Bounds on the magnetization of the Hubbard model on a chain with hexagons and six sites per cell at n = 1

Spin-½ electrons move on an infinite one-dimensional lattice with sites A, B, C, D, E and F in each cell. Each cell's bonds, with the far end's cell offset in brackets, are of three types:
  α: A–B, A–C, D–F, D–E(1)
  β: A–D
  γ: B–E, F–C(1)
Coordination numbers are 3 for A and D, and 2 for B, C, E and F.

  H = −Σ_bonds t T_ij + Σ_sites (U/2) q_i²,

with T_ij = Σ_σ (c†_iσ c_jσ + h.c.) and q_i = n_i − 1. Here t = 1 and U = 8. There is n = 1 electron per site. Let m be twice the total Sᶻ per site, and e(m) the lowest energy per site at that m. How large can m be in a ground state, with and without a field term −b m?

Bounds are rounded outwards (lower ones down, upper ones up), the lines' intercepts down and trial values Φ up. Percentages come from the printed numbers, and the percentage of saturation is rounded up.

Lower bounds come from Anderson's argument. In a symmetry-averaged state equivalent terms have equal means, so one cell of H − 2bSᶻ has the same mean as any cluster operator h with the same total coefficient for each type of term. That mean is at least the lowest level of h over all particle numbers. The equivalent sites are A ~ D and B ~ C ~ E ~ F. The coefficients are optimized on the sites A0 B0 D0 E0, and then on A0 D0 F0 A1 B1 C1 D1 E1, in 5 s a point. Sites are named by position, so B1 is site B of cell 1. Upper bounds are from matrix-product states of bond dimension up to 56. The gap between the two is given relative to the energy 0.3692 that the lowest trial state gains over uncorrelated sites, filled at random so as to minimize just the on-site terms. These have energy 0.

At m = 1/6, with sites numbered from 1 as listed, the coefficients on four sites, at b = 0.31, round to
  h = −4 T_12 − T_13 − 2 T_24 + 8.06 q_1² − 0.06 q_3² + 15.17 q_2² + 0.83 q_4² − 1.14 Sᶻ_1 − 0.1 Sᶻ_3 − 2.12 Sᶻ_2 − 0.36 Sᶻ_4.
With 0, 1, 2, … electrons the lowest levels are about 24.00, 5.85, −2.24, −3.290, −3.295, −3.290, −2.24, 5.85, 24.00. The proved minimum gives e ≥ [−3.2954 + 0.31]/6 ≥ −0.4976. A separate certificate, not shown, has less rounded coefficients, and its own minimum over all particle numbers gives −0.4975.

At m = 5/6, the coefficients on four sites, at b = 0.72, round to
  h = −4 T_12 − T_13 − 2 T_24 + 8.13 q_1² − 0.13 q_3² + 15.28 q_2² + 0.72 q_4² − 2.38 Sᶻ_1 − 0.5 Sᶻ_3 − 4.73 Sᶻ_2 − 1.03 Sᶻ_4.
The levels are about 24.00, 4.55, −3.35, −4.322, −4.329, −4.322, −3.35, 4.55, 24.00. The proved minimum gives e ≥ [−4.3290 + 0.72 × 5]/6 = −0.1215. A separate certificate with less rounded coefficients gives −0.1207.

The table's other lower bounds, including all those on 8 sites, come from separate certificates that are not shown. Unless stated otherwise, what follows uses the better lower bound in each row. Full polarization is m = 1. Each certificate holds at every m, as a line of slope b below e(m).
m | lower bound, 4 sites | lower bound, 8 sites | upper bound | gap | the better bound's line
0 | −0.5287 | −0.3805 | −0.3692 | 3.1% | −0.3805
1/6 | −0.4975 | −0.3575 | −0.3468 | 2.9% | −0.3902 + 0.196m
1/3 | −0.4317 | −0.3185 | −0.3115 | 1.9% | −0.4099 + 0.274m
1/2 | −0.3480 | −0.2668 | −0.2556 | 3.0% | −0.4373 + 0.341m
2/3 | −0.2414 | −0.1943 | −0.1894 | 1.3% | −0.5617 + 0.551m
5/6 | −0.1207 | −0.1003 | −0.0975 | 0.76% | −0.6012 + 0.601m
The fully polarized state is a single product state, with e(1) = 0 exactly.

Without a field, no line may lie above a trial energy at the ground state's m. Here the state with m = 0 reaches −0.3692, so m ≤ (−0.3692 + 0.3902)/0.196 ≤ 0.11. That is 11% of saturation at most. The lattice is bipartite with equal sublattices and half filled, so by Lieb's theorem finite periodic samples of even length have singlet ground states. By convexity and spin reversal e(0) is the minimum, so full polarization costs at least 0.0000 + 0.3692 = 0.3692 and at most 0.0000 + 0.3805 = 0.3805 per site. To beat the state with m = 5/6, saturation needs b ≥ (0.0000 + 0.0975)/(1/6) ≥ 0.585.

In a field, m minimizes e − bm. A line a + sm and a trial value Φ of e − bm then require a + (s − b)m ≤ Φ.
  At b = 0.1 the state with m = 0 reaches −0.3692, so m ≤ (−0.3692 + 0.3902)/(0.196 − 0.1) ≤ 0.22.
  At b = 0.2 the state with m = 1/6 reaches −0.3801, so m ≤ (−0.3801 + 0.4099)/(0.274 − 0.2) ≤ 0.41.
  At b = 0.4 the state with m = 2/3 reaches −0.4560, so m ≥ (−0.4560 + 0.4099)/(0.274 − 0.4) ≥ 0.36 and m ≤ (−0.4560 + 0.5617)/(0.551 − 0.4) ≤ 0.70.
  At b = 0.5 the state with m = 2/3 reaches −0.5227, so m ≥ (−0.5227 + 0.4373)/(0.341 − 0.5) ≥ 0.53 and m ≤ (−0.5227 + 0.5617)/(0.551 − 0.5) ≤ 0.77.

Convexity also brackets the field that holds a given m between chords:
  m = 1/6: b ≥ (−0.3575 + 0.3692)/(1/6) ≥ 0.07 and b ≤ (−0.3115 + 0.3575)/(1/6) ≤ 0.28
  m = 1/3: b ≥ (−0.3185 + 0.3468)/(1/6) ≥ 0.16 and b ≤ (−0.2556 + 0.3185)/(1/6) ≤ 0.38
  m = 1/2: b ≥ (−0.2668 + 0.3115)/(1/6) ≥ 0.26 and b ≤ (−0.1894 + 0.2668)/(1/6) ≤ 0.47
  m = 2/3: b ≥ (−0.1943 + 0.2556)/(1/6) ≥ 0.36 and b ≤ (−0.0975 + 0.1943)/(1/6) ≤ 0.59
  m = 5/6: b ≥ (−0.1003 + 0.1894)/(1/6) ≥ 0.53 and b ≤ (0.0000 + 0.1003)/(1/6) ≤ 0.61